Partition function of an Ising spin glass on a 2×6 grid with both diagonals

Spins σ = ±1 on sites a to l have H = −ΣJσσ′ over 26 bonds.
J = 1: ab, ah, bg, bh, cd, dj, dk, ef, ek, el, fk, ij, kl
J = −1: ag, bc, bi, ch, ci, cj, de, di, ej, fl, gh, hi, jk
Bound ln Z at kT = 1.

Bounds are rounded outwards (lower ones down, upper ones up), and the gaps between them come from the printed numbers.

As a trial state, keep only the tree ag, ah, bh, bi, cd, ch, ej, ek, el, fk, ij. Correlations multiply along it, with t = tanh(1) = 0.7616, so the other bonds' J⟨σσ⟩ are: ab via h, t²; bc via h, t²; bg via ha, −t³; ci via hb, −t³; cj via hbi, −t⁴; de via chbij, t⁶; di via chb, −t⁴; dj via chbi, t⁵; dk via chbije, −t⁷; ef via k, t²; fl via ke, −t³; gh via a, t²; hi via b, t²; jk via e, t²; kl via e, t². Gibbs–Bogoliubov adds (7t² − 3t³ − 2t⁴ + t⁵ + t⁶ − t⁷)/T to 12 ln 2 + 11 ln cosh(1), so ln Z ≥ 15.454. Retuning the tree's correlations gives 16.072, with bi moving most, to −0.45.

If a random tree contains each bond with probability ρ, then H is the mean of tree models with couplings J/ρ, and convexity bounds ln Z from above. With the three trees
ag, ah, bc, bh, bi, cj, de, dj, ef, fl, jk
ah, bg, bh, ch, ci, de, di, ek, fl, jk, kl
ab, ag, cd, cj, dk, ej, el, fk, gh, hi, ij
equally likely, ln Z ≤ 12 ln 2 + (19/3) ln cosh(3) + (14/3) ln cosh(3/2) ≤ 26.936. Over all 331,776 spanning trees, ρ is the effective resistance: 1/3 on bh, ci, dj, ek; 5/12 on bc, bi, cd, ch, cj, de, di, dk, ej, hi, ij, jk; 11/24 on ab, ah, bg, ef, el, fk, gh, kl; 1/2 on ag, fl. That gives 26.802.

Any n sites can hold Σρ ≤ n − 1, and within that limit the best ρ evens out |J|/ρ. The densest part is the whole graph, with Σ|J| = 26 for eleven tree bonds. So ln Z ≤ 12 ln 2 + 11 ln cosh(26/11) ≤ 26.791, whatever the signs.

Splitting Z by the relative signs of some spins merges them into one, which feels the sum of their fields. Each line bounds one branch's ln Z with its own best ρ, after any constant ΣJσσ′/T among the merged spins.
d = j: field −2e; 1 + 11 ln 2 + 5 ln cosh(11/5) + 4 ln cosh(2) ≤ 21.520
d = −j: field 2c − 2i + 2k; −1 + 11 ln 2 + 6 ln cosh(5/2) + 4 ln cosh(2) ≤ 22.807
d = j = b: field a − c − 2e + g + h − i; 1 + 10 ln 2 + 5 ln cosh(11/5) + 4 ln cosh(2) ≤ 20.827
d = j = −b: field −a + c − 2e − g − h + i; 1 + 10 ln 2 + 5 ln cosh(11/5) + 4 ln cosh(2) ≤ 20.827
d = −j = b: field a + c + g + h − 3i + 2k; −1 + 10 ln 2 + ln cosh(3) + 4 ln cosh(5/2) + 4 ln cosh(2) ≤ 20.796
d = −j = −b: field −a + 3c − g − h − i + 2k; −1 + 10 ln 2 + ln cosh(3) + 4 ln cosh(5/2) + 4 ln cosh(2) ≤ 20.796
d = j = b = h: field 2a − 2c − 2e − 2i; 2 + 9 ln 2 + 2 ln cosh(5/2) + 5 ln cosh(2) + ln cosh(1) ≤ 18.925
d = j = b = −h: field −2e + 2g; 9 ln 2 + 5 ln cosh(2) + 2 ln cosh(1) ≤ 13.731
d = j = −b = h: field −2e − 2g; 9 ln 2 + 5 ln cosh(2) + 2 ln cosh(1) ≤ 13.731
d = j = −b = −h: field −2a + 2c − 2e + 2i; 2 + 9 ln 2 + 2 ln cosh(5/2) + 5 ln cosh(2) + ln cosh(1) ≤ 18.925
d = −j = b = h: field 2a − 4i + 2k; 9 ln 2 + ln cosh(4) + 5 ln cosh(2) + 2 ln cosh(1) ≤ 17.039
d = −j = b = −h: field 2c + 2g − 2i + 2k; −2 + 9 ln 2 + 2 ln cosh(5/2) + 5 ln cosh(2) + ln cosh(1) ≤ 14.925
d = −j = −b = h: field 2c − 2g − 2i + 2k; −2 + 9 ln 2 + 2 ln cosh(5/2) + 5 ln cosh(2) + ln cosh(1) ≤ 14.925
d = −j = −b = −h: field −2a + 4c + 2k; 9 ln 2 + ln cosh(4) + 5 ln cosh(2) + 2 ln cosh(1) ≤ 17.039
The table sums Z over these branches and those of further splits, giving each its own retuned tree for the lower bound. The spins are picked greedily for the upper bound, in an untimed search. Gaps are relative to ln Z − 12 ln 2, which by enumeration is 8.453.
spins merged | ln Z ≥ | ln Z ≤ | gap | time
dj | 16.635 | 23.051 | 76% | 0.1 s
djb | 16.665 | 22.198 | 65% | 0.2 s
djbh | 16.713 | 19.780 | 36% | 0.3 s
djbhc | 16.731 | 18.554 | 22% | 0.5 s
djbhca | 16.731 | 18.554 | 22% | 0.9 s
djbhcag | 16.731 | 18.554 | 22% | 2 s
djbhcagi | 16.731 | 18.554 | 22% | 3 s

Of 20 rings of 3 bonds, 10 are frustrated; of 31 rings of 4 bonds, 20 are frustrated. Enumeration gives the levels −14 (×8), −12 (×40), −10 (×104), −8 (×208), … and ln Z = 16.771. Bethe's choice ρ = 1 gives 19.596, which the bounds already show to be too high. At other temperatures, without branching, ln Z is bounded as follows.
T | tree ≥ | exact | reweighted ≤
4 | 8.79 | 9.09 | 10.14
2 | 10.53 | 11.08 | 14.69
1/2 | 29.49 | 30.17 | 52.70
1/4 | 57.38 | 58.08 | 104.70